An electron in a nanocrystal of cubic symmetry with 26 facets

In nm, the crystal is cut out by x ≤ 3, x + y ≤ 4 and x + y + z ≤ 5, with their images under every permutation and sign change of x, y and z. Bound the lowest eigenvalue λ of the continuum −∇² with hard walls, and the confinement energy 38.1λ/m meV for an effective mass of m = 0.2 electron masses.

Bounds are rounded outwards (lower ones down, upper ones up). Gaps, percentages and energies in meV come from the printed bounds.

facet | copies | corners | area | distance from (0, 0, 0) | copies×area/distance
x = 3 | 6 | (3, −1, −1), (3, 1, −1), (3, 1, 1), (3, −1, 1) | 4 | 3 | 8
x + y = 4 | 12 | (3, 1, −1), (1, 3, −1), (1, 3, 1), (3, 1, 1) | 4√2 | 2√2 | 24
x + y + z = 5 | 8 | (3, 1, 1), (1, 3, 1), (1, 1, 3) | 2√3 | 5√3/3 | 48/5

The volume is 24 + 64 + 80/3 = 344/3, and a ball of that volume has a lower level (Faber–Krahn), so λ ≥ 1.086. A trial state that is constant on scaled copies of the surface gives λ ≤ π²Σ(area/distance)/(3×volume) ≈ π²×41.600/(3×114.67), at most 1.194.

The section at height z or −z has the area S = 28 for 0 ≤ z ≤ 1 and 46 − 20z + 2z² for 1 ≤ z ≤ 3. By Faber–Krahn in the plane it costs at least V = (2.4048255…)²π/S, so the lowest level of −f″ + Vf is a lower bound. With each slab's least V, integrate −f″ + Vf = 1f downwards from f(3) = 0:

down to z | largest S | V ≥ | −f′/f
2.8 | 5.680 | 3.19 | 5.15
2.6 | 7.520 | 2.41 | 2.70
2.4 | 9.520 | 1.90 | 1.88
2.2 | 11.68 | 1.55 | 1.45
2 | 14.00 | 1.29 | 1.17
1.8 | 16.48 | 1.10 | 0.963
1.6 | 19.12 | 0.950 | 0.799
1.4 | 21.92 | 0.828 | 0.659
1.2 | 24.88 | 0.730 | 0.534
1 | 28.00 | 0.648 | 0.418
0.8 | 28.00 | 0.648 | 0.321
0.6 | 28.00 | 0.648 | 0.235
0.4 | 28.00 | 0.648 | 0.157
0.2 | 28.00 | 0.648 | 0.083
0 | 28.00 | 0.648 | 0.012

With no node and f still growing at the middle, λ ≥ 1. Among states even under x → −x, y → −y and z → −z, Liu's Crouzeix–Raviart bound (13010 faces) puts the first two levels above 1.05 and 3.12. Given the second, Lehmann–Goerisch turns each Ritz upper bound into a lower one, here with polynomials on 124 tetrahedra:

degree | functions | lower | upper | gap/upper | time
2 | 166 | 1.100 | 1.121 | 1.9% | 20 ms
3 | 556 | 1.1068 | 1.1080 | 0.11% | 60 ms
4 | 1316 | 1.10722 | 1.10752 | 0.027% | 0.1 s
6 | 4442 | 1.107334 | 1.107380 | 0.0042% | 0.8 s

With 1.107334 ≤ λ ≤ 1.107380, the energy is 210.947 to 210.956 meV, of which Faber–Krahn proves 98% and the slices 90%. The lowest level that is odd under x → −x lies in [2.26113, 2.26193], by the same method, so it is 219.78 to 219.96 meV higher.